Quantum Max Cut on a graph with 10 vertices and 17 edges

On 10 qubits, hᵢⱼ = (1 − SWAPᵢⱼ)/2 projects on a singlet. Bound the top eigenvalue λ of Σ hᵢⱼ over the 17 edges 1–2, 1–3, 1–9, 2–3, 2–4, 3–4, 4–5, 5–6, 5–7, 5–9, 5–10, 6–7, 6–9, 7–8, 8–9, 8–10, 9–10.

Bounds are rounded outwards (lower ones down, upper ones up). Percentages come from the printed bounds, and the share of λ that the matching achieves is rounded down.

Any state's score bounds λ from below. A maximum cut, {1,4,7,9,10} | {2,3,5,6,8}, misses 1–9, 2–3, 5–6, 9–10, and scores 13/2 as a product state. Singlets on the matching 1–3, 2–4, 5–10, 6–9, 7–8 leave 1/4 on the other edges, and score 5 + 12/4 = 8.

From above, a star of d edges has Σh ≤ (d+1)/2, so the positive parts of 2⟨h⟩ − 1 form a fractional matching. Its dual, yᵢ + yⱼ ≥ 1 with y = 1/2 on every vertex, gives λ ≤ (17 + 5)/2 = 11.

Squares of Hermitian operators are nonnegative, and expand by h² = h and {hᵢⱼ, hᵢₖ} = (hᵢⱼ + hᵢₖ − hⱼₖ)/2. Images are under the 4 symmetries generated by (2 3) and (1 4)(5 9)(6 10)(7 8).
  (2 − (h₁,₂ + h₁,₃ + h₁,₉))² = 4 − 2(h₁,₂ + h₁,₃ + h₁,₉) − 0.5(h₂,₃ + h₂,₉ + h₃,₉), weight 72, 2 images
  (5 − 3(h₅,₆ + h₆,₇ + h₆,₉))² = 25 − 12(h₅,₆ + h₆,₇ + h₆,₉) − 4.5(h₅,₇ + h₅,₉ + h₇,₉), weight 8, 2 images
  (2 − (h₅,₇ + h₆,₇ + h₇,₈))² = 4 − 2(h₅,₇ + h₆,₇ + h₇,₈) − 0.5(h₅,₆ + h₅,₈ + h₆,₈), weight 54, 2 images
  (9 − 3(h₁,₉ + h₅,₉ + h₈,₉ + h₉,₁₀) − 5h₆,₉)² = 81 − 24(h₁,₉ + h₅,₉ + h₈,₉ + h₉,₁₀) − 35h₆,₉ − 4.5(h₁,₅ + h₁,₈ + h₁,₁₀ + h₅,₈ + h₅,₁₀ + h₈,₁₀) − 7.5(h₁,₆ + h₅,₆ + h₆,₈ + h₆,₁₀), weight 3, 2 images
  (3 − 2(h₁,₂ + h₁,₃ + h₂,₃))² = 9 − 6(h₁,₂ + h₁,₃ + h₂,₃), weight 12, 2 images
The weighted sum is ≥ 0, with constant 2×72×4 + 2×8×25 + 2×54×4 + 2×3×81 + 2×12×9 = 2110. Dropping non-edges, each coefficient of −h should reach 216:
  1–2, 1–3, 2–4, 3–4: 72×2 + 12×6 = 216
  1–9, 4–5: 72×2 + 3×24 = 216
  2–3: 2×72×0.5 + 2×12×6 = 216
  5–6, 9–10: 8×12 + 54×0.5 + 3×7.5 + 3×24 = 217.5
  5–7, 8–9: 8×4.5 + 54×2 + 3×24 = 216
  5–9: 2×8×4.5 + 2×3×24 = 216
  5–10, 6–9: 8×12 + 3×4.5 + 3×35 = 214.5, short by 1.5 each
  6–7, 8–10: 8×12 + 54×2 + 3×4.5 = 217.5
  7–8: 2×54×2 = 216
Since h ≤ 1, λ ≤ (2110 + 3)/216 < 9.7825.

Diagonalization certifies 9.19555 ≤ λ ≤ 9.19556. Measured from the lower end, the stars are 20% off and these squares 6.4%. At level k of a hierarchy, a semidefinite program finds the best sum of squares of degree-k polynomials in Paulis or swaps:
  Pauli level 1 (21 moments): λ ≤ 12.1119, 32% off
  swap level 1 (251 moments): λ ≤ 9.2659, 0.77% off
  Pauli level 2 (251 moments, 0.2 s): λ ≤ 9.2097, 0.15% off
  swap level 1 plus products of two edges (825 moments, 1 s): λ ≤ 9.19556, <0.001% off

Uncertified ⟨h⟩ at swap level 1 (in brackets, the top eigenstate), for one edge of each symmetry class: 0.69 (0.73) on 1–2, 0.50 (0.43) on 1–9, 0.08 (0.00) on 2–3, 0.25 (0.23) on 5–6, 0.53 (0.54) on 5–7, 0.30 (0.33) on 5–9, 0.80 (0.82) on 5–10, 0.60 (0.59) on 6–7, 0.74 (0.73) on 7–8. The relaxation puts 12.015 on the 36 pairs within {1,2,4…10}, where a total spin ≥ 1/2 allows (9 − 1)(9 + 3)/8 = 12. That constraint with its symmetry images gives 9.2647, closing 2% of the gap.

Total spin 5 scores 0. For each lower total spin S, the top eigenvalue, and its bound from swap level 1 with ⟨hS²⟩ = S(S+1)⟨h⟩ imposed:
  S = 4, irrep [9,1], dimension 10 − 1 = 9: x/2 ≈ 3.343, where x⁴ − 16x³ + 90x² − 212x + 178 = 0; bound 3.343
  S = 3, irrep [8,2], dimension 45 − 10 = 35: 5.682; bound 5.880
  S = 2, irrep [7,3], dimension 120 − 45 = 75: 7.445; bound 7.709
  S = 1, irrep [6,4], dimension 210 − 120 = 90: 8.451; bound 8.835
  S = 0, irrep [5,5], dimension 252 − 210 = 42: 9.196; bound 9.251
Only S = 0 has a bound reaching λ.

By the printed squares alone, the matching achieves 8/9.7825 ≥ 81.7% of λ.